Landau levels with both Rashba and Dresselhaus coupling

An electron in the continuum plane has H = ½π² + (σ_xπ_y − σ_yπ_x) + ½(σ_xπ_x − σ_yπ_y) − 0.2σ_z, with π = p + (−y, x) for a field B = 2, Pauli matrices σ and ħ = m = e = 1. With n the Landau index, the parity (−1)ⁿσ_z is conserved. Enclose E, the third Landau level of parity +1.

Bounds, including intermediate ones, are rounded outwards (lower ones down, upper ones up). Relative gaps and percentages come from the printed numbers.

The state (n, σ_z) has energy 2(n + ½) − 0.2σ_z. The Rashba term joins (n, ↑) to (n + 1, ↓), with the squared element 2·2·1²(n + 1) = 4(n + 1). The Dresselhaus term joins (n, ↓) to (n + 1, ↑), with (n + 1). The sector is a chain with energies aᵢ and bonds bᵢ from i to i + 1:
i | n, spin | aᵢ | bᵢ²
0 | 0, ↑ | 0.8 | 4
1 | 1, ↓ | 3.2 | 2
2 | 2, ↑ | 4.8 | 12
3 | 3, ↓ | 7.2 | 4
4 | 4, ↑ | 8.8 | 20
5 | 5, ↓ | 11.2 | 6
6 | 6, ↑ | 12.8 | 28
7 | 7, ↓ | 15.2 | 8
8 | 8, ↑ | 16.8 | 36
9 | 9, ↓ | 19.2 | 10
10 | 10, ↑ | 20.8 | 44
11 | 11, ↓ | 23.2 | 12

Cutting the chain gives upper bounds. For lower bounds, Cauchy–Schwarz trades each bond b of the tail for shifts −w and −b²/w of its two sites. If the tail then stays above ε, there are at most as many levels below ε as negative pivots dᵢ = aᵢ − ε − bᵢ²/dᵢ₊₁.

Keep 5 sites, with w alternating between 3.5 and 1.2 from b₄ on. Site 5 becomes 11.2 − 1.2 − 20/3.5 ≥ 4.28, and site 6 becomes 12.8 − 3.5 − 6/1.2 ≥ 4.30. Every two sites these rise by 1.7 and 2.3. At ε = 4.23:
  d₄ = 4.57 − 3.5 ≈ 1.07
  d₃ = 2.97 − 4/1.07 ≈ −0.7683
  d₂ = 0.57 + 12/0.7683 ≈ 16.19
  d₁ = −1.03 − 2/16.19 ≈ −1.1535
  d₀ = −3.43 + 4/1.1535 ≈ 0.038
With two negative pivots, E ≥ 4.23. The plain cut at ε = 4.56 has
  d₄ = 4.24
  d₃ = 2.64 − 4/4.24 ≈ 1.6966
  d₂ = 0.24 − 12/1.6966 ≈ −6.833
  d₁ = −1.36 + 2/6.833 ≈ −1.0673
  d₀ = −3.76 + 4/1.0673 ≈ −0.012
With three negative pivots, E ≤ 4.56.

Keep 10 sites, with w alternating between 0.73 and 2.5 from b₉ on. Site 10 becomes 20.8 − 2.5 − 10/0.73 ≥ 4.601369, and site 11 becomes 23.2 − 0.73 − 44/2.5 ≥ 4.870000. Every two sites these rise by 1.3 and 0.80. At ε = 4.263894:
  d₉ = 14.936106 − 0.73 ≈ 14.206106
  d₈ = 12.536106 − 36/14.206106 ≈ 10.0019844
  d₇ = 10.936106 − 8/10.0019844 ≈ 10.13626472
  d₆ = 8.536106 − 28/10.13626472 ≈ 5.773747205
  d₅ = 6.936106 − 6/5.773747205 ≈ 5.896919526
  d₄ = 4.536106 − 20/5.896919526 ≈ 1.144504688
  d₃ = 2.936106 − 4/1.144504688 ≈ −0.55885566
  d₂ = 0.536106 + 12/0.55885566 ≈ 22.008556
  d₁ = −1.063894 − 2/22.008556 ≈ −1.15476775
  d₀ = −3.463894 + 4/1.15476775 ≈ 0.0000060
With two negative pivots, E ≥ 4.263894. The plain cut at ε = 4.263953 has
  d₉ = 14.936047
  d₈ = 12.536047 − 36/14.936047 ≈ 10.125771
  d₇ = 10.936047 − 8/10.125771 ≈ 10.1459837
  d₆ = 8.536047 − 28/10.1459837 ≈ 5.7763343
  d₅ = 6.936047 − 6/5.7763343 ≈ 5.89732596
  d₄ = 4.536047 − 20/5.89732596 ≈ 1.14467943
  d₃ = 2.936047 − 4/1.14467943 ≈ −0.55838113
  d₂ = 0.536047 + 12/0.55838113 ≈ 22.02674
  d₁ = −1.063953 − 2/22.02674 ≈ −1.1547517
  d₀ = −3.463953 + 4/1.1547517 ≈ −0.0000049
With three negative pivots, E ≤ 4.263953.

In exact arithmetic, with gaps relative to the cyclotron energy 2:
sites | first w | lower | upper | relative gap | seconds
3 | 4.1 | 2.4 | 5.9 | 1.8 | 0.03
4 | 2.5 | 3.3 | 4.7 | 0.70 | 0.03
5 | 3.5 | 4.23 | 4.56 | 0.17 | 0.03
6 | 1.1 | 4.25 | 4.36 | 0.055 | 0.04
8 | 0.81 | 4.2638 | 4.2681 | 0.0022 | 0.03
10 | 0.73 | 4.263894 | 4.263953 | 3.0e-5 | 0.04
12 | 0.68 | 4.26389670 | 4.26389707 | 1.9e-7 | 0.04
15 | 2.3 | 4.26389671938 | 4.26389671952 | 7.0e-11 | 0.04

The eigenstate's weights on sites 0 to 9 are about 0.1434, 0.4302, 0.0018, 0.0682, 0.2084, 0.1199, 0.0216, 0.0059, 4.7e-4 and 8.4e-5 (uncertified). They give ⟨σ_z⟩ ≈ −0.249. Second-order perturbation theory from site 2 gives 4.8 + 2/1.6 − 12/2.4 ≈ 1.050, which is below the best lower bound by 161% of 2.

The first three levels of each parity:
parity | level | lower | upper
+1 | 1 | −0.48013 | −0.48012
+1 | 2 | 1.79625 | 1.79626
+1 | 3 | 4.26389 | 4.26390
−1 | 1 | 0.10194 | 0.10195
−1 | 2 | 1.66913 | 1.66914
−1 | 3 | 3.38939 | 3.38940
The ground level has parity +1, and the first gap lies between 0.58206 and 0.58208, against 0.4 without spin–orbit coupling.